Bosons with pair hopping on the dimerized chain at filling 1

Each site of the infinite dimerized chain (odd and even bonds alternate) holds any number of bosons, n = b†b. A site has 1 odd bond and 1 even bond.
H = −Σ_odd K_ij − 2 Σ_even K_ij + Σ u_i, with K_ij = b_i†b_j + (1/8)b_i†²b_j² + h.c. and u = (3/2)n(n − 1).
Bound e, the lowest energy per site at mean density ⟨n⟩ = 1.

Bounds and percentage ranges are rounded outwards (lower ends down, upper ends up). Gaps and other percentages come from the printed numbers.

Anderson's bound writes H as a sum of overlapping cluster Hamiltonians h, each at least its lowest level. A chemical potential handles the density: replacing u by v = u + n shifts e by 1. Each h conserves N = Σ n, so small N can be diagonalized (levels at or near the minimum are rounded down, to certified floors). For the tail of large N, h is bounded by a sum of one-site floors, since K_ij ≤ κ_i + κ_j with κ = (7/8)n + (1/8)n².
An odd bond has h = −K₁₂ + (1/3)(v₁ + v₂). On |1, 1⟩, |2, 0⟩ (symmetrized) it is [2/3, −2; −2, 17/12]. For N = 0…4 the lowest levels are 0, −0.667, −0.9932, −0.947, −0.529. For whole n the floor is 0.375n² − (25/24)n ≥ 0.7n − 119/60 on each end, so h ≥ 0.7N − 119/30, which is at least −0.4667 from N = 5 on.
An even bond has 2 times the h of an odd bond.
So e ≥ −1 + 1/2 × (−0.9932) + 1/2 × (−1.9864) ≥ −2.490.

For the star of bonds around a site, let h be 0.61u + 0.55n at the centre, plus 0.06u + 0.46n − 0.5K for its odd neighbour, plus 0.33u + 0.52n − K for its even neighbour. For N = 0…5 the lowest levels are 0, −0.59, −0.8161, −0.814, −0.664, −0.383, and none is below 0.020 from there to N = 8. For whole n the floor is 0.7275n² − 1.6775n ≥ 0.3n − 1.25 on the centre, 0.0275n² − 0.0675n ≥ 0.3n − 1.225 on one tip and 0.37n² − 0.85n ≥ 0.3n − 0.82 on one tip, so h ≥ 0.3N − 3.295, which is at least −0.595 from N = 9 on. The stars add up to H with u replaced by u + 1.53n, so e ≥ −1.53 − 0.8161 ≥ −2.347.

Trial states bound e from above. The best Gutzwiller product of one-site states that was found has probabilities P(0), P(1), … ≈ 0.287, 0.472, 0.199, 0.038, 0.004, <0.001, … with |⟨b⟩| = 0.98. From its unrounded amplitudes, on-site energy 1.019 and hopping −3.101 give e ≤ −2.082. Products of clusters of 2 sites, holding all the even bonds, give −2.146. Matrix-product states of bond dimension 2, 4, 8 and 12 give −2.187, −2.204, −2.206 and −2.206.

In the table, a cluster's bonds first have equal weights within a class, each with its share of its ends. Then each u, n and bond gets its own weight. The chemical potential is optimized for every entry. Sectors up to the listed N are certified one by one, on symmetric states, which hold the lowest level by Perron–Frobenius. An asterisk means that the tail's floor is reached, so a higher N could do better. Reweighting the 7 consecutive sites stalled, so that entry repeats the equal weights' bound. Gaps from the reweighted bounds to −2.206 are relative to T = 3.07, the size of the hopping energy in the matrix-product state.
clusters | sites | N ≤ | states in the largest sector | e ≥ (equal) | e ≥ (reweighted) | gap | seconds
bonds | 2, 2 | 24 | 13 | −2.490 | −2.490 | 9.3% | 0.1
stars | 3 | 8 | 45 | −2.351 | −2.344* | 4.5% | 0.1
4 consecutive sites | 4, 4 | 10 | 146 | −2.302 | −2.290 | 2.7% | 0.3
5 consecutive sites | 5 | 26 | 27405 | −2.276 | −2.260* | 1.8% | 25
6 consecutive sites | 6, 6 | 18 | 16852 | −2.261 | −2.245 | 1.3% | 11
7 consecutive sites | 7 | 17 | 100947 | −2.251 | −2.251 | 1.5% | 110

Once averaged over the lattice's symmetries, a state has the same ⟨n⟩, ⟨u⟩ and ⟨K⟩ throughout each class, and reweighting exploits that. The optimum of the equally weighted 6 consecutive sites has these uncertified averages:
part | averages | its best share of the class's u or K
α: 2 sites of degree 1 | ⟨n⟩ = 0.99, ⟨u⟩ = 0.75 | 0.03
β: 2 sites of degree 2 | ⟨n⟩ = 1.01, ⟨u⟩ = 0.86 | 0.35
γ: 2 sites of degree 2 | ⟨n⟩ = 1.00, ⟨u⟩ = 0.85 | 0.56
2 odd bonds α–β | ⟨K⟩ = 2.06 | 0.30
2 even bonds β–γ | ⟨K⟩ = 2.09 | 0.94
1 odd bond γ–γ | ⟨K⟩ = 1.97 | 0.64
δ: 2 sites of degree 1 | ⟨n⟩ = 1.02, ⟨u⟩ = 0.78 | <0.01
ε: 2 sites of degree 2 | ⟨n⟩ = 1.00, ⟨u⟩ = 0.82 | 0.02
ζ: 2 sites of degree 2 | ⟨n⟩ = 0.98, ⟨u⟩ = 0.80 | 0.04
2 even bonds δ–ε | ⟨K⟩ = 2.11 | 0.02
2 odd bonds ε–ζ | ⟨K⟩ = 1.94 | 0.06
1 even bond ζ–ζ | ⟨K⟩ = 2.03 | 0.04
After reweighting, ⟨u⟩ = 0.84 on sites, ⟨K⟩ = 2.00 on odd bonds and ⟨K⟩ = 2.08 on even bonds. Leaving the weights of n, of u or of the bonds unoptimized gives −2.247, −2.259 or −2.258. With all weights free, also making equivalent sites agree on every P(n) up to n = 4 adds nothing visible. Thus −2.245 ≤ e ≤ −2.206, and the Gutzwiller bound is too high by 4.0% to 5.4% of T.

With the hopping scaled by s, using reweighted 4 consecutive sites:
s | e ≥ | Gutzwiller e ≤ | its largest |⟨b⟩|
1/4 | −0.222 | −0.066 | 0.69
1/2 | −0.809 | −0.618 | 0.92
3/4 | −1.528 | −1.323 | 0.96
5/4 | −3.072 | −2.868 | 0.99
As e is concave in s, the true hopping energy at s = 1 is at least (−3.072 + 2.206)/0.25 = −3.464 and at most (−2.206 + 0.809)/0.5 = −2.794.